Building a superpotential for the Cornell potential for strangeonium, one function at a time

In the continuum in three dimensions, H = −2∇² + V(r), in GeV and GeV⁻¹, for two quarks of mass 0.5, with V(r) = −0.6/r + 0.15r. Bound the lowest level E with ℓ = 2 and with ℓ = 4 by factorizing H. Errors are relative to the kinetic energy.

Bounds are rounded outwards (lower ones down, upper ones up). Errors come from the printed numbers, unless stated otherwise; those marked "under" are worst cases, rounded up.

For ℓ = 2 and any φ(r), let A = d/dr − 3/r + φ. On reduced radial functions H = 2A†A + L, where L = V + 2(φ′ + 6φ/r − φ²), so E ≥ inf L (Barta), as A†A ≥ 0. If the solution of Au = 0 has a finite norm and energy, it gives the upper bound ⟨L⟩. Maximizing inf L is a convex problem. Of 32 candidate terms, each step adds the one that does best and can be rounded and proved in interval arithmetic, with near ties going to the shorter formula. A few of the others, picked by rank, are compared with it, using unrounded and uncertified optima. The tables give each step's bounds, L at a few radii, and the time to round and prove the lower bound. Errors are measured from the middle of the node count's interval.

1. Alone, √(2 + r) leaves an error of 9.1%. Using a constant instead would make it 2.3 times as large, and using 1/(20 + r) instead would make it 3.1 times as large. With φ = 0.18√(2 + r), L = −0.6/r − 0.1296 + 0.0852r + 2.16√(2 + r)/r + 0.18/√(2 + r) ≥ 1.362, tightest at r ≈ 6.3. Here u = r³ exp(−0.12(2 + r)^(3/2)).
2. Adding e^(−0.05r) removes 97% of the error. That gain would be 99% as large with 1/(20 + r), 82% with r e^(−0.5r) and under 1% with 1/r. With φ = 0.25√(2 + r) − 0.2967e^(−0.05r), L = −0.6/r − 0.25 + 0.025r + 3√(2 + r)/r + 0.2967√(2 + r)e^(−0.05r) − 3.5604e^(−0.05r)/r + 0.02967e^(−0.05r) − 0.17606178e^(−0.1r) + 0.25/√(2 + r) ≥ 1.4099, tightest at r ≈ 5.5 and 18. Here u = r³ exp(−(2 + r)^(3/2)/6 − 5.934e^(−0.05r)).
3. Adding r/(4 + r²) removes 96% of the error. That gain would be 93% as large with r e^(−0.01r²), 49% with √(10 + r) and under 1% with 1/r. With φ = 0.2489√(2 + r) − 0.2784e^(−0.05r) − 0.07078r/(4 + r²), φ′ = 0.12445/√(2 + r) + 0.01392e^(−0.05r) + 0.07078(2 + r)(r − 2)/(4 + r²)² and L ≥ 1.411122, tightest at r ≈ 3.2, 6.3 and 12.
4. Adding e^(−0.2r) removes 71% of the error. That gain would be 90% as large with 1/(20 + r). With φ = 0.24804√(2 + r) − 0.2773e^(−0.05r) − 0.0181r/(4 + r²) − 0.021024e^(−0.2r), φ′ = 0.12402/√(2 + r) + 0.013865e^(−0.05r) + 0.0181(2 + r)(r − 2)/(4 + r²)² + 0.0042048e^(−0.2r) and L ≥ 1.411158, tightest at r ≈ 2.7, 5.3 and 8.8.

A validated node count gives 1.411172617 < E < 1.411172619, with a kinetic energy near 0.538.
step | lower | error | upper | error | L(2) | L(4.5) | L(6.4) | L(8.5) | L(10) | time
1 | 1.362 | 9.1% | 1.4162 | 0.93% | 1.991 | 1.415 | 1.362 | 1.403 | 1.463 | 20 ms
2 | 1.4099 | 0.24% | 1.4111751 | 0.00046% | 1.4338 | 1.4106 | 1.4102 | 1.4116 | 1.4121 | 50 ms
3 | 1.411122 | 0.0094% | 1.411172688 | 0.000013% | 1.41468 | 1.411175 | 1.411123 | 1.411160 | 1.411150 | 0.1 s
4 | 1.411158 | 0.0027% | 1.4111726230 | under 2×10⁻⁶% | 1.411402 | 1.411165 | 1.411164 | 1.411160 | 1.411180 | 0.2 s

Refitting without one term multiplies the final unrounded error by 3800 (√(2 + r)), 600 (e^(−0.05r)), 28 (r/(4 + r²)) and 3.6 (e^(−0.2r)). At step 4 the dual optimum (uncertified), the lowest-energy distribution that these terms can't rule out, puts probabilities 0.05, 0.58 and 0.37 at r ≈ 2.7, 5.3 and 8.9. Its ⟨r⟩ ≈ 6.50 and ⟨V⟩ ≈ 0.874 compare with the true 6.50 and 0.873.

For ℓ = 4, L = V + 2(φ′ + 10φ/r − φ²).

1. Alone, √(2 + r) leaves an error of 5.6%. Using a constant instead would make it 2.4 times as large, and using 1/(20 + r) instead would make it 3.4 times as large. With φ = 0.18√(2 + r), L = −0.6/r − 0.1296 + 0.0852r + 3.6√(2 + r)/r + 0.18/√(2 + r) ≥ 1.951, tightest at r ≈ 8.8. Here u = r⁵ exp(−0.12(2 + r)^(3/2)).
2. Adding r/√(400 + r²) removes 97% of the error. That gain would be 98% as large with r/(25 + r²). With φ = 0.055√(2 + r) + 0.9974r/√(400 + r²), L = −0.6/r − 0.0121 + 0.14395r + 1.1√(2 + r)/r + 0.055/√(2 + r) − 0.219428r√(2 + r)/√(400 + r²) + 21.9428/√(400 + r²) − 1.98961352r²/(400 + r²) − 1.9948r²/(400 + r²)^(3/2) ≥ 1.9899, tightest at r ≈ 6.0 and 10. Here u = r⁵ exp(−11(2 + r)^(3/2)/300 − 0.9974√(400 + r²)).
3. Adding e^(−0.05r) removes 74% of the error. That gain would be 93% as large with a constant. With φ = 0.203√(2 + r) + 0.202r/√(400 + r²) − 0.25708e^(−0.05r), φ′ = 0.1015/√(2 + r) + 80.8/(400 + r²)^(3/2) + 0.012854e^(−0.05r) and L ≥ 1.99076, tightest at r ≈ 5.6 and 10.

A validated node count gives 1.99106987 < E < 1.99106988, with a kinetic energy near 0.711.
step | lower | error | upper | error | L(4) | L(6.8) | L(8.9) | L(10) | L(11) | time
1 | 1.951 | 5.6% | 1.9951 | 0.57% | 2.339 | 1.993 | 1.951 | 1.961 | 1.983 | 20 ms
2 | 1.9899 | 0.16% | 1.991091 | 0.0030% | 1.9999 | 1.9902 | 1.9903 | 1.9899 | 1.9903 | 60 ms
3 | 1.99076 | 0.044% | 1.9910714 | 0.00021% | 1.99183 | 1.99089 | 1.99085 | 1.99077 | 1.99088 | 70 ms

At step 2 the dual optimum (uncertified), the lowest-energy distribution that these terms can't rule out, puts probabilities 0.28 and 0.72 at r ≈ 5.97 and 10.2. Its ⟨r⟩ ≈ 9.02 and ⟨V⟩ ≈ 1.28 compare with the true 9.01 and 1.28.

These factorizations alone put the excitation energy between 0.57958 and 0.57992.